BH₃⁷⁺ as a kite: a lower bound from the local energy of a combination of Slater functions

An electron moves around these fixed nuclei, with positions (x, y, z) in bohr:
  1: charge 5 at (0.013, 0, 0)
  2: charge 1 at (−0.707, 0, 0)
  3: charge 1 at (−0.467, 0.24, 0)
  4: charge 1 at (−0.467, −0.24, 0)
E is the ground-state energy. In atomic units, without the constant repulsion between the nuclei, H = −∇²/2 + V, where V is the sum over the nuclei of −(charge)/(distance from the nucleus). Write Δ for ∇².
A variational calculation with many Gaussians gives E ≈ −17.771 (computed). The task is to prove a lower bound without a basis set.

Terms that are alike share a coefficient, and are written as sums:
  Σ is over all the nuclei
  Σ_A is over nucleus 1
  Σ_B is over nucleus 2
  Σ_C is over nuclei 3 and 4
  Σ_K is over the pairs (2, 3) and (2, 4), 0.34 apart
  Σ_L is over the pair (3, 4), 0.48 apart
  Σ_M is over the pairs (1, 3) and (1, 4), 0.54 apart
  Σ_N is over the pair (1, 2), 0.72 apart
Inside a sum, a is the electron's distance from the first nucleus and b from the second. So |∇a| = 1 and Δa = 2/a, and c = ∇a·∇b is the cosine of the angle between the directions to the two nuclei. Also r² = x² + y² + z².

For a positive function P, which may have cusps but no kink across a surface, the local energy of φ = P is
  W = Hφ/φ = V − ΔP/(2P).
For any state ψ, integration by parts gives ⟨ψ|H − W|ψ⟩ = ∫|∇ψ − ψ∇φ/φ|²/2 ≥ 0, so E ≥ inf W (Barta's inequality). If P is a linear combination of fixed functions, W ≥ a given bound is one linear constraint on the coefficients for each point, so the best bound comes from linear programs, and needs no integrals. Only a few constraints are active. Adding a multiple of f to P changes W at the rate ((V − W)f − Δf/2)/P. The sum of these rates, weighted by the active constraints' Lagrange multipliers, is the rate at which the best bound starts to change, so it gives the coefficient's sign. The exception is an f that outgrows P far away, as a negative coefficient would then make P negative. Limits are for ε → 0⁺. Where W diverges, the constraint is that its leading coefficient is not negative, and the rates are those of that coefficient. The rates use the printed coefficients. Multipliers and optimized values are only computed. The multipliers add up to 1, apart from those where W diverges, and negligible ones are left out. “Proved” means that P > 0 and W ≥ the bound were verified for all configurations by interval arithmetic on boxes, with 1/r as a coordinate far away, and with each pole bounded through its coefficient. Proved bounds are rounded down, and the gaps and their percentages come from the bounds and E as printed.

Far away, W tends to −k²/2 if P falls off as exp(−kr), so the bound can only approach E if k ≤ √(−2E) ≈ 5.96. Start with equal orbitals on all the nuclei, P = Σ(exp(−5.3a)). At a nucleus, W has a pole with coefficient 5.3/P minus the charge. For one nucleus of each kind:
  nucleus 1: P ≈ 1.138, coefficient −0.343
  nucleus 2: P ≈ 1.353, coefficient 2.917
  nucleus 3: P ≈ 1.302, coefficient 3.071
A negative pole leaves W unbounded below, so this gives no bound.

Each new term comes from a scan of simple ones, with exponents and constants sized from the variational calculation. Every candidate in turn is added, with all the coefficients roughly optimized, and is set aside if that fails or makes them very large. One of the rest is picked by how close its bound comes to the computed E, with a penalty for a long formula. The other candidates shown are sampled afterwards, favouring those that gain, but leaving out any that beat it or nearly tie. Pairs of the candidates shown are tried too, though some may be skipped. A pair is kept only if it looks clearly better than those tried that include the term picked and have no tiny coefficient. The search also tries dropping a term that it added earlier. These tries are reported only when they are adopted.

Round 1. About 150 candidates are tried for a term βf, including these:
  f = Σ_L(ab exp(−5a − 5b)), Δf = Σ_L((2a/b + 2b/a − 10a(2 + c) − 10b(2 + c) + 2c + 50ab(1 + c)) exp(−5a − 5b)).
  f = Σ_M(exp(−5.3a)/(1 + b)), Δf = Σ_M((−10.6/(a(1 + b)) + 28.09/(1 + b) − 2/(b(1 + b)²) + 10.6c/(1 + b)² + 2/(1 + b)³) exp(−5.3a)).
  f = Σ_K(exp(−2.65a − 2.65b)), Δf = Σ_K((−5.3/a − 5.3/b + 14.045(1 + c)) exp(−2.65a − 2.65b)).
  f = Σ_M(exp(−7.5a − 7.5b)), Δf = Σ_M((−15/a − 15/b + 112.5(1 + c)) exp(−7.5a − 7.5b)).
  f = Σ_M((a + b)² exp(−2.65a − 2.65b)), Δf = Σ_M((4(a + b)/a − 5.3(a + b)²/a + 4(a + b)/b − 5.3(a + b)²/b + 4(1 + c) − 21.2(1 + c)(a + b) + 14.045(1 + c)(a + b)²) exp(−2.65a − 2.65b)). It outgrows P far away, so β ≥ 0.
With all the coefficients optimized again:
  f | best β | bound
  Σ_L(ab exp(−5a − 5b)) | −58 | −32.7
  Σ_M(exp(−5.3a)/(1 + b)) | 4.9 | −20.0
  Σ_K(exp(−2.65a − 2.65b)) | −1.1 | −40.8
  Σ_M(exp(−7.5a − 7.5b)) | 6.0 | −27.8
  Σ_M((a + b)² exp(−2.65a − 2.65b)) | no bound
Keep Σ_M(exp(−5.3a)/(1 + b)), so that P = Σ(exp(−5.3a)) + β Σ_M(exp(−5.3a)/(1 + b)).
With β = 5, E ≥ −20 is proved, which leaves a gap of 2.2 to the computed E.
At the optimum, the active constraint is:
  (1) (−0.34, 0, 0.22), 0.35 from nuclei 3 and 4: multiplier 1

Round 2. About 140 candidates are tried for a term γf, including these:
  f = Σ_C(a² exp(−15a)), Δf = Σ_C((6 − 90a + 225a²) exp(−15a)).
  f = Σ_C(a exp(−5.3a)), Δf = Σ_C((2/a − 21.2 + 28.09a) exp(−5.3a)). It outgrows P far away, so γ ≥ 0.
  f = Σ_N(ab exp(−7.5a − 7.5b)), Δf = Σ_N((2a/b + 2b/a − 15a(2 + c) − 15b(2 + c) + 2c + 112.5ab(1 + c)) exp(−7.5a − 7.5b)).
  f = Σ_L((a − b) exp(−5.3a) + (b − a) exp(−5.3b)), Δf = Σ_L((2/a − 10.6(a − b)/a − 2/b + 10.6(c − 1) + 28.09(a − b)) exp(−5.3a) + (−2/a + 2/b − 10.6(b − a)/b + 10.6(c − 1) + 28.09(b − a)) exp(−5.3b)).
  f = Σ_B(a exp(−10a)), Δf = Σ_B((2/a − 40 + 100a) exp(−10a)).
  f = Σ_M((a² − b²) exp(−10a)), Δf = Σ_M((−60a + 20b²/a + 100a² − 100b² + 40bc) exp(−10a)).
  f = Σ_M(b exp(−5.3a)), Δf = Σ_M((2/b − 10.6b/a + 28.09b − 10.6c) exp(−5.3a)). It outgrows P far away, so γ ≥ 0.
With all the coefficients optimized again:
  f | rate at (1) | best γ | bound
  Σ_C(a² exp(−15a)) | −0.0081 | −7.5 | −19.91
  Σ_C(a exp(−5.3a)) | 0.65 | 2.6 | −19.04
  Σ_N(ab exp(−7.5a − 7.5b)) | 0.0037 | 110 | −19.80
  Σ_L((a − b) exp(−5.3a) + (b − a) exp(−5.3b)) | 1.2 | 1.2 | −19.20
  Σ_B(a exp(−10a)) | −0.039 | −5.4 | −19.73
  Σ_M((a² − b²) exp(−10a)) | 0.16 | 0.46 | −19.88
  Σ_M(b exp(−5.3a)) | −0.53 | no gain (meaning under about 1% of what is left to gain)
Keep Σ_C(a exp(−5.3a)), so that P = Σ(exp(−5.3a)) + β Σ_M(exp(−5.3a)/(1 + b)) + γ Σ_C(a exp(−5.3a)).
With γ = 3 and β = 11, E ≥ −19.07 is proved, which leaves a gap of 1.3.
At the optimum, the active constraints are:
  (1) (0.21, 0, 0), 0.20 from nucleus 1: multiplier 0.8
  (2) (−0.34, 0, 0.2), 0.34 from nuclei 3 and 4: multiplier 0.12
  (3) (−0.41, 0, 0), 0.25 from nuclei 3 and 4: multiplier 0.08

Round 3. About 140 candidates are tried for a term δf, including these:
  f = Σ_A(a³ exp(−5.3a)), Δf = Σ_A((12a − 42.4a² + 28.09a³) exp(−5.3a)). It outgrows P far away, so δ ≥ 0.
  f = Σ_B(a² exp(−10a)), Δf = Σ_B((6 − 60a + 100a²) exp(−10a)).
  f = Σ_M(ab exp(−5a − 5b)), Δf = Σ_M((2a/b + 2b/a − 10a(2 + c) − 10b(2 + c) + 2c + 50ab(1 + c)) exp(−5a − 5b)).
  f = Σ_M((a² − b²) exp(−10a)).
  f = Σ_N(ab exp(−5a − 5b)), Δf = Σ_N((2a/b + 2b/a − 10a(2 + c) − 10b(2 + c) + 2c + 50ab(1 + c)) exp(−5a − 5b)).
  f = Σ_K(exp(−1.06a − 4.24b)), Δf = Σ_K((−2.12/a − 8.48/b + 1.1236(17 + 8c)) exp(−1.06a − 4.24b)).
  f = Σ_A(exp(−5.3a)/(0.3 + a)), Δf = Σ_A((−10.6/(a(0.3 + a)) + 28.09/(0.3 + a) − 2/(a(0.3 + a)²) + 10.6/(0.3 + a)² + 2/(0.3 + a)³) exp(−5.3a)).
With all the coefficients optimized again:
  f | rates at (1), (2), (3) | weighted sum | best δ | bound
  Σ_A(a³ exp(−5.3a)) | −0.038, 0.00017, −0.0046 | −0.031 | no gain
  Σ_B(a² exp(−10a)) | −0.00054, 0.0028, 0.018 | 0.0013 | no gain
  Σ_M(ab exp(−5a − 5b)) | 0.0012, 0.031, 0.031 | 0.0072 | 57 | −18.87
  Σ_M((a² − b²) exp(−10a)) | −0.28, 0.086, 0.056 | −0.21 | −0.60 | −18.97
  Σ_N(ab exp(−5a − 5b)) | −0.000025, 0.013, 0.017 | 0.0029 | 95 | −18.91
  Σ_K(exp(−1.06a − 4.24b)) | −0.122, 0.120, 0.957 | −0.0066 | no gain
  Σ_A(exp(−5.3a)/(0.3 + a)) | −0.26, −0.51, −0.55 | −0.31 | −0.22 | −18.99
Keep Σ_M(ab exp(−5a − 5b)), so that P = Σ(exp(−5.3a)) + β Σ_M(exp(−5.3a)/(1 + b)) + γ Σ_C(a exp(−5.3a)) + δ Σ_M(ab exp(−5a − 5b)).
With δ = 50, γ = 1 and β = 12, E ≥ −18.91 is proved, which leaves a gap of 1.1.
At the optimum, the active constraints are:
  (1) (0.19, 0, 0), 0.18 from nucleus 1: multiplier 0.77
  (2) (−0.15, 0, 0.6), 0.62 from nucleus 1: multiplier 0.23

Round 4. So far k = 5.3. Try other values in P = Σ(exp(−ka)) + β Σ_M(exp(−ka)/(1 + b)) + γ Σ_C(a exp(−ka)) + δ Σ_M(ab exp(−5a − 5b)), optimizing the coefficients for each:
  k = 4.2: −23.91
  k = 4.7: −21.17
  k = 5.1: −19.30
  k = 5.3: −18.87
  k = 5.6: −19.53
  k = 5.9: −20.46
So k stays at 5.3.

Round 5. About 140 candidates are tried for a term ηf, including these:
  f = Σ_N((a + b) exp(−2.65a − 2.65b)), Δf = Σ_N((2/a − 5.3(a + b)/a + 2/b − 5.3(a + b)/b − 10.6(1 + c) + 14.045(1 + c)(a + b)) exp(−2.65a − 2.65b)).
  f = z² exp(−10√(0.05 + r²)), Δf = (2 + 100r²z²/(0.05 + r²) + 10r²z²/((0.05 + r²)√(0.05 + r²)) − 70z²/√(0.05 + r²)) exp(−10√(0.05 + r²)).
  f = Σ_M(b exp(−5.3a)).
  f = Σ_M((b² − a²) exp(−10b)), Δf = Σ_M((20a²/b − 60b − 100a² + 40ac + 100b²) exp(−10b)).
  f = Σ_M(exp(−5a − 5b)), Δf = Σ_M((−10/a − 10/b + 50 + 50c) exp(−5a − 5b)).
With all the coefficients optimized again:
  f | rates at (1), (2) | weighted sum | best η | bound
  Σ_N((a + b) exp(−2.65a − 2.65b)) | −0.060, 0.33 | 0.030 | 1.3 | −18.84
  z² exp(−10√(0.05 + r²)) | −0.0086, 0.0046 | −0.0056 | −5.6 | −18.85
  Σ_M(b exp(−5.3a)) | 0.68, 0.34 | 0.60 | 1.3 | −18.42
  Σ_M((b² − a²) exp(−10b)) | −0.0035, 0.0042 | −0.0017 | no gain
  Σ_M(exp(−5a − 5b)) | −0.11, −0.071 | −0.10 | −2.1 | −18.62
Keep Σ_M(b exp(−5.3a)), so that P = Σ(exp(−5.3a)) + β Σ_M(exp(−5.3a)/(1 + b)) + γ Σ_C(a exp(−5.3a)) + δ Σ_M(ab exp(−5a − 5b)) + η Σ_M(b exp(−5.3a)).
With η = 1.2, δ = 40, γ = 1.9 and β = 9.1, E ≥ −18.44 is proved, which leaves a gap of 0.67.

In all, P = Σ(exp(−5.3a)) + 9.1 Σ_M(exp(−5.3a)/(1 + b)) + 1.9 Σ_C(a exp(−5.3a)) + 40 Σ_M(ab exp(−5a − 5b)) + 1.2 Σ_M(b exp(−5.3a))
gives E ≥ −18.44. The gap is 3.8% of the binding energy, −E.